Diffusion coefficient of a lattice gas whose particles have two internal states

Each site of an infinite chain is empty (0) or holds one particle, in state X or Y. Strings of adjacent sites change at these rates, which add where two rules make the same change:
X0 ⇌ 0X: 4 both ways
X0 ⇌ Y0: 1 both ways
0X ⇌ 0Y: 1 both ways
In equilibrium the sites are independent, and 0, X, Y have probabilities 1/3, 1/3, 1/3. Particles are conserved, so there is no gap: if nothing else is conserved, hydrodynamics predicts that a wave of small wave number k relaxes at the rate Dk². Bound the Green–Kubo coefficient D.

Bounds are rounded outwards (lower ones down, upper ones up). Percentages come from the printed bounds, and the one after “at least” is rounded down.

The density is 2/3, and the particle number's variance per site is χ = 2/9. By the Varadhan–Spohn formula, Dχ is the infimum of ΣPc(d + δG)². The sum is over the forward moves, of probability P, rate c and particle displacement d, and δG is the change in any weighted count G of local patterns. G = 0 gives Dχ ≤ (1/9)(4) = 4/9, so D ≤ 2.

Upper bounds. Let N count a pattern, with * for any site. Scaling one count optimally removes b²/A, where b = ΣPc·d·δG and A = ΣPc·δG². For G = N(XY) − N(YX), the flux Pc splits by (d, δG), apart from (0, 0), as (0, −1): 2/27, (0, 1): 2/27, (1, 0): 16/81, (1, 1): 16/81, (1, 2): 4/81. The distinct gains from a pattern of up to 3 sites that contains no 0, alone or less its mirror image:
G | b | A | D ≤
N(XY) | 4/27 | 2/9 | 1.556
N(XXY) | 4/81 | 2/27 | 1.852
N(XY) − N(YX) | 8/27 | 44/81 | 1.273
N(XXY) − N(YXX) | 8/81 | 116/729 | 1.725
Together, N(XY) − N(YX), N(X*Y) − N(Y*X) and N(XYY) − N(YYX) have A = [[396,−144,132], [−144,360,12], [132,12,116]]/729 and b = (8/27, 0, 8/81). The weights −A⁻¹b = (−0.741, −0.305, 0.254) remove b·A⁻¹b, and give D ≤ 1.125.

Lower bounds. Take other reversible rates a, of either sign, on the same moves, such that forward minus backward rates in a window equal h(window less its last site) − h(window less its first). Then ΣPa·δG = 0 for every G, and Cauchy–Schwarz gives Dχ ≥ (ΣPad)²/Σ(Pa²/c).
With each rule padded to 2 sites, take a = 2 for X0→0X (c = 4), −1 for X0→Y0 (c = 1), 1 for 0X→0Y (c = 1). Here c counts only the rules as padded. Then h = [X] + [Y], where brackets test a pattern. So Dχ ≥ (2/9)²/(1/3), and D ≥ 2/3.
With each rule padded to 4 sites, take a = 22 for 0X00→00X0 (c = 4), 16 for 0X0X→00XX (c = 4), 16 for 0X0Y→00XY (c = 4), 16 for XX00→X0X0 (c = 4), 10 for XX0X→X0XX (c = 4), 10 for XX0Y→X0XY (c = 4), 16 for YX00→Y0X0 (c = 4), 10 for YX0X→Y0XX (c = 4), 10 for YX0Y→Y0XY (c = 4), −2 for 0X00→0Y00 (c = 1), 1 for 0X0X→0Y0X (c = 1), 1 for 0X0Y→0Y0Y (c = 1), −8 for XX00→XY00 (c = 1), −5 for XX0X→XY0X (c = 1), −5 for XX0Y→XY0Y (c = 1), −8 for YX00→YY00 (c = 1), −5 for YX0X→YY0X (c = 1), −5 for YX0Y→YY0Y (c = 1), 2 for 00X0→00Y0 (c = 1), 8 for 00XX→00YX (c = 1), 8 for 00XY→00YY (c = 1), −1 for X0X0→X0Y0 (c = 1), 5 for X0XX→X0YX (c = 1), 5 for X0XY→X0YY (c = 1), −1 for Y0X0→Y0Y0 (c = 1), 5 for Y0XX→Y0YX (c = 1), 5 for Y0XY→Y0YY (c = 1). Here c counts only the rules as padded. Then h = 20[*X*] − 12[*XX] − 12[*XY] + 2[*Y*] + 6[*YX] + 6[*YY] + 3[X*X] + 3[X*Y] − 12[XX*] + 9[XXX] + 9[XXY] + 6[XY*] − 9[XYX] − 9[XYY] + 3[Y*X] + 3[Y*Y] − 12[YX*] + 9[YXX] + 9[YXY] + 6[YY*] − 9[YYX] − 9[YYY]. So Dχ ≥ (14/9)²/(35/3), and D ≥ 14/15.

Optimizing over all patterns, or all such rates, within a window:
sites | independent choices of a | D ≥ | D ≤ | seconds
2 | 1 | 0.6666 | 1.273 | <0.01
3 | 1 | 0.6666 | 1.124 | 0.01
4 | 4 | 0.9333 | 1.082 | 0.05
5 | 8 | 0.9364 | 1.069 | 0.4
6 | 29 | 1.005 | – | 0.6

So 1.005 ≤ D ≤ 1.069, a width of 6.0% of the upper bound. The uncorrelated estimate G = 0 is too high by at least 87%. With the same rates at other densities (a on 5 sites, G on 4):
density | bound from G = 0 | D ≥ | D ≤
2/11 | 2.000 | 1.600 | 1.701
2/5 | 2.000 | 1.246 | 1.394
6/7 | 2.000 | 0.7698 | 0.8900
18/19 | 2.000 | 0.7027 | 0.8052